An electron in an island with two mirror planes and 8 facets

In nm, the crystal is cut out by z ≥ 0, x ≤ 2, z ≤ 2 and x + y + z ≤ 3, with their images under sign changes of x and y. Bound the lowest eigenvalue λ of the continuum −∇² with hard walls, and the confinement energy 38.1λ/m meV for an effective mass of m = 0.04 electron masses.

Bounds are rounded outwards (lower ones down, upper ones up). Gaps, percentages and energies in meV come from the printed bounds.

facet | copies | corners | area | distance from (0, 0, 1) | copies×area/distance
z = 0 | 1 | (−2, −1, 0), (0, −3, 0), (2, −1, 0), (2, 1, 0), (0, 3, 0), (−2, 1, 0) | 16 | 1 | 16
x = 2 | 2 | (2, −1, 0), (2, 1, 0), (2, 0, 1) | 1 | 2 | 1
z = 2 | 1 | (0, −1, 2), (1, 0, 2), (0, 1, 2), (−1, 0, 2) | 2 | 1 | 2
x + y + z = 3 | 4 | (2, 1, 0), (0, 3, 0), (0, 1, 2), (1, 0, 2), (2, 0, 1) | 7√3/2 | 2√3/3 | 21

The volume is 16/3 + 4/3 + 2/3 + 28/3 = 50/3, and a ball of that volume has a lower level (Faber–Krahn), so λ ≥ 3.930. A trial state that is constant on scaled copies of the surface gives λ ≤ π²Σ(area/distance)/(3×volume) ≈ π²×40.000/(3×16.667), at most 7.896.

The section at height z has the area S = 16 − 8z for 0 ≤ z ≤ 1 and 18 − 12z + 2z² for 1 ≤ z ≤ 2. By Faber–Krahn in the plane it costs at least V = (2.4048255…)²π/S, so the lowest level of −f″ + Vf is a lower bound. With each slab's least V, integrate −f″ + Vf = 4.77f downwards from f(2) = 0:

down to z | largest S | V ≥ | −f′/f
1.9 | 2.420 | 7.50 | 10.1
1.8 | 2.880 | 6.30 | 5.11
1.7 | 3.380 | 5.37 | 3.42
1.6 | 3.920 | 4.63 | 2.54
1.5 | 4.500 | 4.03 | 1.97
1.4 | 5.120 | 3.54 | 1.54
1.3 | 5.780 | 3.14 | 1.19
1.2 | 6.480 | 2.80 | 0.886
1.1 | 7.220 | 2.51 | 0.604
1 | 8.000 | 2.27 | 0.332
0.9 | 8.800 | 2.06 | 0.057
0.8 | 9.600 | 1.89 | −0.233
0.7 | 10.40 | 1.74 | −0.552
0.6 | 11.20 | 1.62 | −0.922
0.5 | 12.00 | 1.51 | −1.38
0.4 | 12.80 | 1.41 | −2.00
0.3 | 13.60 | 1.33 | −2.94
0.2 | 14.40 | 1.26 | −4.69
0.1 | 15.20 | 1.19 | −9.63
0 | 16.00 | 1.13 | −400

With no node, λ ≥ 4.77. Among states even under x → −x and y → −y, Liu's Crouzeix–Raviart bound (8993 faces) puts the first two levels above 4.92 and 10. Given the second, Lehmann–Goerisch turns each Ritz upper bound into a lower one, here with polynomials on 39 tetrahedra:

degree | functions | lower | upper | gap/upper | time
2 | 49 | 5.17 | 5.70 | 9.3% | 20 ms
3 | 168 | 5.435 | 5.448 | 0.24% | 30 ms
4 | 402 | 5.4411 | 5.4432 | 0.039% | 60 ms
6 | 1371 | 5.44224 | 5.44247 | 0.0042% | 0.3 s

With 5.44224 ≤ λ ≤ 5.44247, the energy is 5183.73 to 5183.96 meV, of which Faber–Krahn proves 72% and the slices 88%. The lowest level that is odd under x → −x lies in [9.2996, 9.3085], by the same method, so it is 3673.9 to 3682.7 meV higher. The lowest level that is odd under y → −y lies in [9.275, 9.287], by the same method, so it is 3650 to 3663 meV higher.